Building a superpotential for a hollow Gaussian well, one function at a time

In the continuum in three dimensions, H = −∇² + V(r) (ħ = 1, mass ½), with V(r) = −20r²e^(−r²). Bound the lowest level E with ℓ = 0 and with ℓ = 1 by factorizing H. Errors are relative to the binding energy.

Bounds are rounded outwards (lower ones down, upper ones up). Errors come from the printed numbers, unless stated otherwise.

For ℓ = 0 and any φ(r), let A = d/dr − 1/r + φ. On reduced radial functions H = A†A + L, where L = V + φ′ + 2φ/r − φ², so E ≥ inf L (Barta), as A†A ≥ 0. If the solution of Au = 0 has a finite norm and energy, it gives the upper bound ⟨L⟩. Maximizing inf L is a convex problem. Of 27 candidate terms, each step adds the one that does best and can be rounded and proved in interval arithmetic, with near ties going to the shorter formula. A few of the others, picked by rank, are compared with it, using unrounded and uncertified optima. The tables give each step's bounds, L at a few radii, and the time to round and prove the lower bound. Errors are measured from the middle of the node count's interval.

1. Alone, r e^(−0.04r²) leaves an error of 40%. Using r/(25 + r²) instead would make it about the same, and using r e^(−0.2r) instead would make it 1.1 times as large. With φ = r e^(−0.04r²), L = 3e^(−0.04r²) − 0.08r²e^(−0.04r²) − r²e^(−0.08r²) − 20r²e^(−r²) ≥ −5.56, tightest at r ≈ 1.1.
2. Adding r e^(−2r) removes 33% of the error. That gain would be 97% as large with r/(0.25 + r²), under 1% with 1/√r and under 1% with a constant. With φ = 1.17r e^(−0.04r²) − 2.8r e^(−2r), L = 3.51e^(−0.04r²) − 0.0936r²e^(−0.04r²) − 1.3689r²e^(−0.08r²) − 8.4e^(−2r) + 5.6r e^(−2r) + 6.552r²e^(−r(2 + 0.04r)) − 7.84r²e^(−4r) − 20r²e^(−r²) ≥ −5.04, tightest at r ≈ 1.0 and 4.0.
3. Adding e^(−0.2r) removes 75% of the error. That gain would be 97% as large with 1/(5 + r), 13% with r/(25 + r²) and 8.2% with 1/r. The term r e^(−0.04r²) drops out. With φ = −21.8r e^(−2r) + 4.57e^(−0.2r), L = 9.14e^(−0.2r)/r − 0.914e^(−0.2r) − 20.8849e^(−0.4r) − 65.4e^(−2r) + 43.6r e^(−2r) + 199.252r e^(−2.2r) − 475.24r²e^(−4r) − 20r²e^(−r²) ≥ −4.25, tightest at r ≈ 0.48 and 1.1.

A validated node count gives −3.981 < E < −3.980.
step | lower | error | upper | error | L(0.2) | L(0.73) | L(1.1) | L(1.6) | L(2) | time
1 | −5.56 | 40% | u ∉ L² | – | 2.18 | −3.87 | −5.55 | −3.52 | −2.09 | 10 ms
2 | −5.04 | 27% | u ∉ L² | – | −2.17 | −4.00 | −5.01 | −3.25 | −2.32 | 60 ms
3 | −4.25 | 6.8% | u ∉ L² | – | 2.11 | −4.09 | −4.24 | −3.89 | −3.74 | 50 ms

Refitting without one term multiplies the final unrounded error by 10 (r e^(−2r)) and 12 (e^(−0.2r)).

For ℓ = 1, L = V + φ′ + 4φ/r − φ².

1. Alone, r e^(−0.04r²) leaves an error of 66%. Using r/(4 + r²) instead would make it about the same, and using r e^(−0.5r) instead would make it 1.1 times as large. With φ = 1.1r e^(−0.04r²), L = 5.5e^(−0.04r²) − 0.088r²e^(−0.04r²) − 1.21r²e^(−0.08r²) − 20r²e^(−r²) ≥ −3.41, tightest at r ≈ 1.1.
2. Adding r e^(−0.25r²) removes 23% of the error. That gain would be 81% as large with r/(4 + r²). With φ = r e^(−0.04r²) + 0.7r e^(−0.25r²), L = 5e^(−0.04r²) − 0.08r²e^(−0.04r²) − r²e^(−0.08r²) + 3.5e^(−0.25r²) − 0.35r²e^(−0.25r²) − 1.4r²e^(−0.29r²) − 0.49r²e^(−0.5r²) − 20r²e^(−r²) ≥ −3.1, tightest at r ≈ 1.2.
3. Adding r e^(−r²) removes 96% of the error. That gain would be 88% as large with r/(1 + r²). With φ = 0.68r e^(−0.04r²) + 1.686r e^(−0.25r²) − 2.5r e^(−r²), L = 3.4e^(−0.04r²) − 0.0544r²e^(−0.04r²) − 0.4624r²e^(−0.08r²) + 8.43e^(−0.25r²) − 0.843r²e^(−0.25r²) − 2.29296r²e^(−0.29r²) − 2.842596r²e^(−0.5r²) − 12.5e^(−r²) − 15r²e^(−r²) + 3.4r²e^(−1.04r²) + 8.43r²e^(−1.25r²) − 6.25r²e^(−2r²) ≥ −2.09, tightest at r ≈ 0.99.

A validated node count gives −2.0510 < E < −2.0509.
step | lower | error | upper | error | L(0.5) | L(0.94) | L(1.3) | L(1.8) | L(3) | time
1 | −3.41 | 66% | u ∉ L² | – | 1.23 | −3.07 | −3.02 | −0.98 | −2.04 | 10 ms
2 | −3.1 | 51% | u ∉ L² | – | 3.56 | −2.05 | −3.07 | −1.91 | −2.36 | 30 ms
3 | −2.09 | 1.9% | u ∉ L² | – | −1.606 | −2.086 | −2.067 | −2.084 | −1.723 | 60 ms

At step 3 the dual optimum (uncertified), the lowest-energy distribution that these terms can't rule out, puts probabilities 0.55 and 0.45 at r ≈ 1.01 and 1.85. Its ⟨r⟩ ≈ 1.39 and ⟨V⟩ ≈ −5.05 compare with the true 1.40 and −5.02.